Local energies for two electrons on two squares that share a corner

The bonds ⟨ij⟩ are 1–2, 1–3, 2–4, 3–4, 4–5, 4–6, 5–7, 6–7. An up and a down electron hop with amplitude −t, and have energy U on the same site and V on bonded sites. Enclose the lowest eigenvalue E₀ for
  (a) t = 1; U = 8; V = −2
  (b) t = 2 on 1–2, 1–3, 5–7, 6–7 and 1 elsewhere; U = 3; V = −1
  (c) t = 3 on 1–2, 1–3, 5–7, 6–7 and 1 elsewhere; U = −2; V = 2

Bounds are rounded outwards (lower ones down, upper ones up). Percentages come from the rounded numbers as printed.

(a) Let ψ depend on the particles' sites, in the order named. No off-diagonal element is positive, so by Perron–Frobenius some ground state is nonnegative and has every symmetry. Up to the site permutations (1 7)(2 5 3 6) and (2 3), and exchanging the electrons, the amplitudes (with their weights) are ψ₁ on [1,1] (2), ψ₂ on [1,2] (8), ψ₃ on [1,4] (4), ψ₄ on [1,5] (8), ψ₅ on [1,7] (2), ψ₆ on [2,2] (4), ψ₇ on [2,3] (4), ψ₈ on [2,4] (8), ψ₉ on [2,5] (8), ψ₁₀ on [4,4] (1). The weight w counts the configurations that share an amplitude. H is symmetric for the squared norm Σ wψ², and ⟨H⟩ = Σ wψ(Hψ)/Σ wψ². On the amplitudes, H acts as
  (Hψ)₁ = 8ψ₁ − 4ψ₂
  (Hψ)₂ = −ψ₁ − 2ψ₂ − ψ₃ − ψ₆ − ψ₇
  (Hψ)₃ = −2ψ₂ − 2ψ₄ − 2ψ₈
  (Hψ)₄ = −ψ₃ − ψ₅ − 2ψ₉
  (Hψ)₅ = −4ψ₄
  (Hψ)₆ = −2ψ₂ + 8ψ₆ − 2ψ₈
  (Hψ)₇ = −2ψ₂ − 2ψ₈
  (Hψ)₈ = −ψ₃ − ψ₆ − ψ₇ − 2ψ₈ − 2ψ₉ − ψ₁₀
  (Hψ)₉ = −2ψ₄ − 2ψ₈
  (Hψ)₁₀ = −8ψ₈ + 8ψ₁₀
The row sums are 4, −6, −6, −4, −4, 4, −4, −8, −4, 0, so E₀ ≥ −8 (Gershgorin).

For any positive ψ, the lowest level is a weighted average of the entry-by-entry ratios Hψ/ψ, as the overlap of ψ with that nonnegative ground state shows. So the least ratio is a lower bound (Barta), while ⟨H⟩ is an upper bound. ψ = (1, 3, 4, 3, 3, 2, 3, 5, 3, 3) gives Hψ = (−4, −16, −22, −13, −12, 0, −16, −28, −16, −16), with ratios of about −4, −5.33, −5.5, −4.33, −4, 0, −5.33, −5.6, −5.33, −5.33. The least gives E₀ ≥ −28/5 = −5.6, and ⟨H⟩ = (−8 − 384 − 352 − 312 − 72 − 192 − 1120 − 384 − 48)/(2 + 72 + 64 + 72 + 18 + 16 + 36 + 200 + 72 + 9) = −2872/561 ≤ −5.1194.

ψ = (3, 9, 13, 7, 6, 4, 10, 17, 9, 11) gives Hψ = (−12, −48, −66, −37, −28, −20, −52, −90, −48, −48), with ratios of about −4, −5.33, −5.08, −5.29, −4.67, −5, −5.2, −5.29, −5.33, −4.36. The least gives E₀ ≥ −16/3 ≥ −5.3334, and ⟨H⟩ = (−72 − 3456 − 3432 − 2072 − 336 − 320 − 2080 − 12240 − 3456 − 528)/(18 + 648 + 676 + 392 + 72 + 64 + 400 + 2312 + 648 + 121) ≤ −5.2311.

Hence −5.3334 ≤ E₀ ≤ −5.2311, a gap of 3.2% of the trial energy's depth below the best unsymmetrized configuration (at −2). Numerically (uncertified) E₀ ≈ −5.2346, so the lower bound has 97% of the slack.

(b) Now
  (Hψ)₁ = 3ψ₁ − 8ψ₂
  (Hψ)₂ = −2ψ₁ − ψ₂ − ψ₃ − 2ψ₆ − 2ψ₇
  (Hψ)₃ = −2ψ₂ − 2ψ₄ − 4ψ₈
  (Hψ)₄ = −ψ₃ − 2ψ₅ − 4ψ₉
  (Hψ)₅ = −8ψ₄
  (Hψ)₆ = −4ψ₂ + 3ψ₆ − 2ψ₈
  (Hψ)₇ = −4ψ₂ − 2ψ₈
  (Hψ)₈ = −2ψ₃ − ψ₆ − ψ₇ − ψ₈ − 2ψ₉ − ψ₁₀
  (Hψ)₉ = −4ψ₄ − 2ψ₈
  (Hψ)₁₀ = −8ψ₈ + 3ψ₁₀
The row sums are −5, −8, −8, −7, −8, −3, −6, −8, −6, −5, so E₀ ≥ −8.

ψ = (4, 5, 6, 5, 6, 3, 4, 5, 4, 4) gives Hψ = (−28, −33, −40, −34, −40, −21, −30, −36, −30, −28), with ratios of about −7, −6.6, −6.67, −6.8, −6.67, −7, −7.5, −7.2, −7.5, −7. The least gives E₀ ≥ −15/2 = −7.5, and ⟨H⟩ = (−224 − 1320 − 960 − 1360 − 480 − 252 − 480 − 1440 − 960 − 112)/(32 + 200 + 144 + 200 + 72 + 36 + 64 + 200 + 128 + 16) = −271/39 ≤ −6.9487.

ψ = (13, 16, 20, 17, 20, 10, 15, 18, 15, 15) gives Hψ = (−89, −112, −138, −120, −136, −70, −100, −128, −104, −99), with ratios of about −6.85, −7, −6.9, −7.06, −6.8, −7, −6.67, −7.11, −6.93, −6.6. The least gives E₀ ≥ −64/9 ≥ −7.1112, and ⟨H⟩ = (−2314 − 14336 − 11040 − 16320 − 5440 − 2800 − 6000 − 18432 − 12480 − 1485)/(338 + 2048 + 1600 + 2312 + 800 + 400 + 900 + 2592 + 1800 + 225) ≤ −6.9648.

Hence −7.1112 ≤ E₀ ≤ −6.9648, a gap of 2.5% of the trial energy's depth below the best unsymmetrized configuration (at −1). Numerically E₀ ≈ −6.9667, so the lower bound has 99% of the slack.

(c) Now
  (Hψ)₁ = −2ψ₁ − 12ψ₂
  (Hψ)₂ = −3ψ₁ + 2ψ₂ − ψ₃ − 3ψ₆ − 3ψ₇
  (Hψ)₃ = −2ψ₂ − 2ψ₄ − 6ψ₈
  (Hψ)₄ = −ψ₃ − 3ψ₅ − 6ψ₉
  (Hψ)₅ = −12ψ₄
  (Hψ)₆ = −6ψ₂ − 2ψ₆ − 2ψ₈
  (Hψ)₇ = −6ψ₂ − 2ψ₈
  (Hψ)₈ = −3ψ₃ − ψ₆ − ψ₇ + 2ψ₈ − 2ψ₉ − ψ₁₀
  (Hψ)₉ = −6ψ₄ − 2ψ₈
  (Hψ)₁₀ = −8ψ₈ − 2ψ₁₀
The row sums are −14, −8, −10, −10, −12, −10, −8, −6, −8, −10, so E₀ ≥ −14.

ψ = (3, 2, 3, 4, 5, 2, 2, 2, 3, 2) gives Hψ = (−30, −20, −24, −36, −48, −20, −16, −17, −28, −20), with ratios of about −10, −10, −8, −9, −9.6, −10, −8, −8.5, −9.33, −10. The least gives E₀ ≥ −10, and ⟨H⟩ = (−180 − 320 − 288 − 1152 − 480 − 160 − 128 − 272 − 672 − 40)/(18 + 32 + 36 + 128 + 50 + 16 + 16 + 32 + 72 + 4) = −923/101 ≤ −9.1386.

ψ = (18, 11, 10, 13, 17, 11, 9, 7, 10, 8) gives Hψ = (−168, −102, −90, −121, −156, −102, −80, −64, −92, −72), with ratios of about −9.33, −9.27, −9, −9.31, −9.18, −9.27, −8.89, −9.14, −9.2, −9. The least gives E₀ ≥ −28/3 ≥ −9.3334, and ⟨H⟩ = (−6048 − 8976 − 3600 − 12584 − 5304 − 4488 − 2880 − 3584 − 7360 − 576)/(648 + 968 + 400 + 1352 + 578 + 484 + 324 + 392 + 800 + 64) = −5540/601 ≤ −9.2179.

Hence −9.3334 ≤ E₀ ≤ −9.2179, a gap of 1.6% of the trial energy's depth below the best unsymmetrized configuration (at −2). Numerically E₀ ≈ −9.2199, so the lower bound has 98% of the slack.